Is there a gap in a qutrit chain with the moves 01 ↔ 20 and 02 ↔ 10?

Each site of an infinite chain has the states |0⟩, |1⟩, |2⟩, and H = Σhᵢ, where hᵢ acts on 2 consecutive sites as P₁ + 2P₂ + 2P₃, with orthogonal projectors on
P₁: |01⟩ − |20⟩
P₂: 2|02⟩ − |10⟩
P₃: the span of |11⟩, |12⟩, |21⟩
Bound Δ, the infimum of the positive spectrum over all finite defects and domain walls between zero-energy states.

All bounds are rounded outwards (lower ones down, upper ones up). The percentage width comes from the printed bounds, as does the percentage after “at least”, which is rounded down.

The moves conserve the count N(1) + N(2). Up to period 3, the repeating patterns on which no term acts are 0 and 2.

Upper bounds. H maps a finite defect in such patterns only to other shapes and positions of it, and any positive level among these is at least Δ (z is the Bloch phase per step, tried at ±1). A search of hundreds of defects for low levels gave these examples:
- …222 1 222… cannot move. On it H = 4.
- …000 1 000… and …000 2 000… form a closed class, which travels in steps of 2. On it 10H = [[9,−5−8z⁻¹], [−5−8z,21]]. At z = 1 the lowest level is (15 − √205)/10 ≤ 0.0682179.

On 3 sites, h₁+h₂ splits the strings on which it acts into connected classes:
001 020 100: [[5,−5,0], [−5,21,−8], [0,−8,4]]/10, characteristic polynomial x(5x² − 15x + 6), eigenvalues 0, (15 − √105)/10, (15 + √105)/10
002 010 200: [[16,−8,0], [−8,9,−5], [0,−5,5]]/10, characteristic polynomial x(5x² − 15x + 9), eigenvalues 0, (15 − 3√5)/10, (15 + 3√5)/10
011 201 220: [[5,−1,0], [−1,2,−1], [0,−1,1]]/2, characteristic polynomial 4x³ − 16x² + 15x − 2, eigenvalues 0.159, 1.18, 2.66
012 202 210: [[25,−5,0], [−5,21,−8], [0,−8,24]]/10, characteristic polynomial 5x³ − 35x² + 77x − 52, eigenvalues 1.31, 2.47, 3.22
021 101 120: [[36,−8,0], [−8,9,−5], [0,−5,25]]/10, characteristic polynomial 5x³ − 35x² + 68x − 28, eigenvalues 0.561, 2.61, 3.83
022 102 110: [[8,−4,0], [−4,10,−4], [0,−4,12]]/5, eigenvalues 4/5, 2, 16/5
111 (and 4 more with this spectrum): 4
122 (and 1 more with this spectrum): 2

Lower bounds. Let εₘ be the least nonzero level of m consecutive terms with open ends. Terms more than 1 apart commute, so their products are ≥ 0, and ‖h‖ ≤ 2. Squaring the block and adding its translates, as Knabe did, then gives Δ ≥ (mεₘ − 2)/(m − 1), which no length below makes positive. More flexibly, a semidefinite program makes Σᵢⱼhᵢhⱼ/(m − |i − j|) − γΣhᵢ/m + Y⊗1 − 1⊗Y ≥ 0 on the block, where Y acts on the excited states of m − 1 terms, within each class of strings that they connect. Over all translates Y cancels and only distant products are missing, so H² ≥ γH and Δ ≥ γ.
m | largest matrix | εₘ ≥ | in the class of | unknowns in Y | γ | seconds
2 | 3 | 0.1593 | 011 | 5 | fails (≈ −0.62) | 0.03
3 | 6 | 0.1607 | 0022 | 37 | 0.0480 | 0.1
4 | 10 | 0.1494 | 00011 | 191 | 0.0682178 | 0.3
5 | 20 | 0.1441 | 000022 | – | not run | 0.1
6 | 35 | 0.1332 | 0000011 | – | not run | 0.3
7 | 70 | 0.1281 | 00000022 | – | not run | 0.8

What mattered at m = 4. Each version of that inequality is limited by a worst block state (uncertified), whose products at distance 0, 1, … add up to about the best γ, in units of its energy. With Y = 0 it has 41, 37, 14, 8% of its energy on successive terms, whereas Y forces equal shares.
version | % of its energy in the leading parts of h | products by distance | γ
Y = 0 | P₁: 58, P₃: 30, P₂: 12 | 1.420, −1.742, 0.115, 0.008 | none
no products beyond distance 1 | P₁: 61, P₃: 22, P₂: 17 | 1.387, −1.515 | none
full | P₁: 67, P₂: 33 | 1.3254, −1.2572, ≈0, ≈0 | 0.0682178

So 0.0682178 ≤ Δ ≤ 0.0682179, a width of under 0.001% of the upper bound. The level ε₇ exceeds Δ by at least 87%.